Ground-state conditions on ⟨X⟩ for the transverse-field Ising ferromagnet on a bond-depleted simple cubic lattice, J = (−0.3, −1, −1, −0.4), h = 1.2

Spins 1/2 with Pauli matrices X, Y, Z sit on an infinite simple cubic lattice with 1/4 of its bonds removed. Its 3D cell has four sites (A1, A2, B1, B2), and B1(1,1,0) is B1 shifted by (1,1,0) cells. Each cell's nine bonds form four symmetry classes:
class 1, J₁ = −0.3: A1–B1, A1–B1(1,1,0), A2–B2, A2–B2(−1,−1,0) (making chains)
class 2, J₂ = −1: A1–B1(0,1,0), A2–B2(0,−1,0) (making dimers)
class 3, J₃ = −1: A1–B2, A2–B1 (making dimers)
class 4, J₄ = −0.4: A1–A2(0,0,−1) (making dimers)
H = Σ J ZᵢZⱼ − h Σ Xᵢ counts each bond once, with h = 1.2. Bound x(A), the mean of ⟨X⟩ over the A sites, from both sides, for every periodic state that has the least energy per site, e.

Bounds and ranges are rounded outwards (lower ends down, upper ends up). Widths and percentages come from the printed numbers.

Let z₁, z₂, z₃, z₄ be the means of ⟨ZZ⟩ over each class and x(A), x(B) those of ⟨X⟩ over each letter's sites. Then e = −0.3 z₁ − 0.5 z₂ − 0.5 z₃ − 0.1 z₄ − 0.6 x(A) − 0.6 x(B). A ground state is stationary, ⟨[H, O]⟩ = 0 for any local O. It is also stable, ⟨P†[H, P]⟩ ≥ 0, as no local operator P can lower its energy (Bratteli–Kishimoto–Robinson). Both conditions are linear in the state, so they survive averaging over symmetries.

Call A1 site 0 and its neighbours B1, B1(1,1,0), B1(0,1,0), B2, A2(0,0,−1) sites 1 to 5. Then
  [H, Z₀]/2i = 1.2 Y₀
  [H, Y₀]/2i = −1.2 Z₀ + 0.3 X₀Z₁ + 0.3 X₀Z₂ + X₀Z₃ + X₀Z₄ + 0.4 X₀Z₅
For P = aZ₀ + ibY₀, stability reads a²(1.2 x(A)) + 2ab(1.2) + b²(1.2 x(A) + 0.6 z₁ + z₂ + z₃ + 0.4 z₄) ≥ 0 for all real a and b. So x(A) > 0 and, since |⟨ZZ⟩| ≤ 1, the determinant gives 1.2 x(A)² + 3x(A) ≥ 1.2. That alone proves x(A) ≥ 0.350.
Stationarity of Y₀Z₁, with equivalent strings merged, is
  0.3 x(A) + 1.2 ⟨Y₀Y₁⟩ − 1.2 z₁ + 0.3 ⟨X₀Z₁Z₂⟩ + ⟨X₀Z₁Z₃⟩ + ⟨X₀Z₁Z₄⟩ + 0.4 ⟨X₀Z₁Z₅⟩ = 0.

Any state bounds e from above. These repeat a unit along the given cell vectors, perhaps with commuting or disjoint gates on top, so that interval arithmetic can evaluate them on the infinite lattice.
optimized unit | repeated by | e ≤
four unentangled spins | (1,0,0) (0,1,0) (0,0,1) | −1.6580
four spins with 9 commuting gates exp(−iθSᶻSᶻ), one a bond, in local axes | (1,0,0) (0,1,0) (0,0,1) | −1.6631
one 16-site cluster | (1,0,1) (1,−1,−1) (0,2,0) | −1.6631
one 16-site cluster joined by four 4-site gates | (2,0,0) (1,−1,1) (0,1,1) | −1.6634

The matrix ⟨P†Q⟩ over any list of operators is positive semidefinite in every state. A ground state averaged over symmetries keeps its energy, so entries can be equated under translations and 4 point operations, and many vanish or coincide by spin symmetries and time reversal. Optimizing over the remaining entries, or moments, is a semidefinite program, whose dual certificate is verified in interval arithmetic. Lists are centred on A1 and B1, with 1 included, and reach is the sum of an operator's sites' distances from the centre, in bonds. This positivity uses X, Y, Z to reach 2 (57+54); H's own bond strings to reach 3 (21+20); other Pauli strings on bonds to reach 1 (40+32). Stability uses X, Y, Z to reach 1 (18+15); bond strings to reach 1 (45+36). The equations come from those short products O of two listed operators whose commutator needs no new moment. Each row minimizes and maximizes x(A), and also e where no trial energy is assumed.
row | constraints | moments | equations | x(A) | width, of the possible 2 | e | seconds for x(A)
1 | positivity, and e at most the unentangled state's | 917 | 0 | 0.314 to 0.580 | 13% | ≥ −1.6720 | 0.7
2 | positivity, and e at most the best trial state's | 917 | 0 | 0.344 to 0.553 | 10% | ≥ −1.6720 | 0.8
3 | positivity and stationarity, with no trial state | 917 | 23 | −0.987 to 0.987 | 99% | −1.6718 to 1.6718 | 0.7
4 | row 3, and stability for P on one site | 917 | 23 | 0.406 to 0.868 | 23% | −1.6718 to −1.2250 | 0.9
5 | row 3, and stability for sums of one-site operators | 917 | 23 | 0.409 to 0.845 | 22% | −1.6718 to −1.3135 | 1
6 | row 5, with bond strings in those sums | 1226 | 83 | 0.424 to 0.818 | 20% | −1.6704 to −1.3935 | 3
7 | row 6 without stationarity | 1226 | 0 | 0.423 to 0.844 | 21% | −1.6712 to −1.3790 | 2
8 | row 6, and e at most the best trial state's | 1226 | 83 | 0.424 to 0.472 | 2.4% | ≥ −1.6704 | 2
9 | row 8 with longer lists | 3564 | 153 | 0.426 to 0.452 | 1.3% | ≥ −1.6666 | 36

Row 9 takes three-spin products to reach 2 (270+162) for positivity. The trial energy alone (row 2) leaves a window of 0.209, stability and stationarity alone (row 6) leave 0.394, and together (row 8) they leave 0.048. With no wavefunction at all, the conditions prove e ≤ −1.3935, which is weaker than even the unentangled state.

The rows' certificates aren't printed. Row 9 gives the best lower bound on e, and a trial state the best upper one. So −1.6666 ≤ e ≤ −1.6634, which is 0.0054 to 0.0086 below the unentangled state's −1.6580. Quantum Monte Carlo on 1024 sites at temperature 1/10 gives an uncertified −1.6637 ± 0.0005.
The result is 0.426 ≤ x(A) ≤ 0.452, from row 9. The unentangled state has 0.408, which is ruled out, and the best trial state has 0.427. Row 8 also bounds other symmetry-averaged means:
mean | proved range
z₁ | 0.734 to 0.800
z₂ | 0.770 to 0.809
z₃ | 0.771 to 0.809
ZZ on A1–A2 (2 steps apart) | 0.744 to 0.820
ZZ on A1–A1(1,0,0) (2 steps apart) | 0.742 to 0.820
ZZ on A1–B1(1,0,0) (3 steps apart) | 0.636 to 0.824

At other fields, row 6 needs no trial state to give:
h | x(A) | e | width of e's range, relative to its lower end
0.45 | 0.151 to 0.624 | −1.4367 to −0.7063 | 51%
0.7 | 0.238 to 0.693 | −1.4895 to −0.9441 | 37%
0.95 | 0.329 to 0.761 | −1.5671 to −1.1681 | 25%
1.45 | 0.525 to 0.864 | −1.8006 to −1.6218 | 9.9%
1.7 | 0.629 to 0.896 | −1.9588 to −1.8532 | 5.4%
2.2 | 0.827 to 0.936 | −2.3550 to −2.3247 | 1.3%